Lower bounds from smaller clusters, for charges (−1, −1, +4, −1) of masses (5, 5, 1, 1)

Four point charges move in continuous three-dimensional space, with H = Σ pᵢ²/2mᵢ + Σᵢ<ⱼ qᵢqⱼ/rᵢⱼ and ħ = 1. Particles 1 to 4 have charges −1, −1, +4, −1 and masses 5, 5, 1, 1. E is the bottom of the spectrum, at zero total momentum, with identical particles symmetric in space. Labels such as 13 name groups of particles. Bound E by splitting H.

Bounds are rounded outwards (lower ones down, upper ones up). Gaps, and percentages of them, come from the printed numbers.

If H is split into pieces, E is at least the sum of their ground energies. An attraction −g/r with kinetic energy νk²/2, where the momentum k is conjugate to the separation, has the ground energy −g²/(2ν). An isolated pair has ν = 1/mᵢ + 1/mⱼ:
attracting pairs | g | ν | energy alone
13, 23 | 4 | 1.2 | −20/3
34 | 4 | 2 | −4

Drop the repulsions (12, 14, 24) and divide each particle's kinetic energy equally among its attractions. Rounded down, the pairs get ν₁₃ = ν₂₃ = 8/15; ν₃₄ = 4/3, so E ≥ −½[2 × 16/(8/15) + 16/(4/3)] = −36.000. Better, particle 3 gives 0.5 to 13 and 0.5 to 23. Then ν₁₃ = ν₂₃ = 0.7; ν₃₄ = 1, and E ≥ −½[2 × 16/0.7 + 16/1] ≥ −30.858.

At zero total momentum p₁ can be eliminated, and any combination Σcₙpₙ with cⱼ − cᵢ = 1 (and c₁ = 0) is conjugate to the separation of i and j. A semidefinite program picks
k₁₃ = 0.47p₂ + p₃ + 0.48p₄, ν₁₃ = 0.893
k₂₃ = −0.47p₂ + 0.53p₃, ν₂₃ = 0.893
k₃₄ = −0.19p₃ + 0.81p₄, ν₃₄ = 1.498
To three decimals, Σνk² is 0.395p₂² + 1.198p₃² + 1.189p₄² + 0.395p₂·p₃ + 0.403p₂·p₄ + 0.396p₃·p₄, and twice the kinetic energy is 0.4p₂² + 1.2p₃² + 1.2p₄² + 0.4p₂·p₃ + 0.4p₂·p₄ + 0.4p₃·p₄. Unrounded, the latter minus the former is positive semidefinite. So E ≥ −½[2 × 16/0.893 + 16/1.498] ≥ −23.258.

A triple can also keep part of a repulsion. Each takes a positive part of the kinetic form, which fixes its three ν (rounded here, with their shares of the isolated values; the rest of each is spent in triples that lack that pair). Its energy is at least inf (hφ)/φ for its Hamiltonian h and any φ > 0 (Barta). Here log φ is a polynomial of 255 terms in compactified distances, and Bernstein expansions verify the infimum. With optimized shares:
123: potential −3.08/r₁₃ − 3.08/r₂₃ + 1/r₁₂, with ν₁₃ = 0.9114 (76%), ν₂₃ = 0.9114 (76%), ν₁₂ = 0.2570 (64%). Its pair 13 alone would have −5.204, and the triple is above −9.7627.
134 (and likewise 234): potential −0.92/r₁₃ − 2/r₃₄ + 1/r₁₄, with ν₁₃ = 0.2372 (20%), ν₃₄ = 0.8523 (43%), ν₁₄ = 0.4400 (37%). Its pair 34 alone would have −2.347, and the triple is above −2.7405.
So E ≥ −9.7627 − 2 × 2.7405 ≥ −15.244.

From above, 200 correlated Gaussians give E ≤ −14.914, in ball arithmetic. Relative to that energy:
pieces | E ≥ | gap | seconds
pairs, equal shares | −36.000 | 141% | –
pairs, tuned shares | −30.858 | 107% | –
pairs, mixed momenta | −23.258 | 56% | 0.02
triples | −15.244 | 2.2% | 31
Thus −15.244 ≤ E ≤ −14.914, from the row for triples. Triples close 96% of the gap that pairs leave.

The rest is uncertified. The triples' own trial energies add up to −15.204, so up to about 12% of their gap comes from bounding them, and the rest from the splitting. With the repulsions dropped, the best triples would give about −22.5. In the Gaussian state the repulsion is 2.90 (12) and 2.98 (14, 24), or 70% of the pairs' gap of 8.344. Each triple's mean in that state exceeds its bound. The last column is the loss, relative to |E|, of the best splitting without that triple and its copies.
triple | mean | excess, over all copies | loss without it
123 | −9.6722 | 0.0905 | 25%
134 (×2) | −2.6210 | 0.2390 | 25%

The relaxations' optimal ⟨1/r⟩, beside the Gaussian state's:
pairs | coupling | pairs' optimum | triples' optimum | Gaussians
12 | +1 | dropped | 2.9 | 2.90
13, 23 | −4 | 4.48 | 3.6 | 3.63
14, 24 | +1 | dropped | 1.5 | 1.49
34 | −4 | 2.67 | 1.8 | 1.66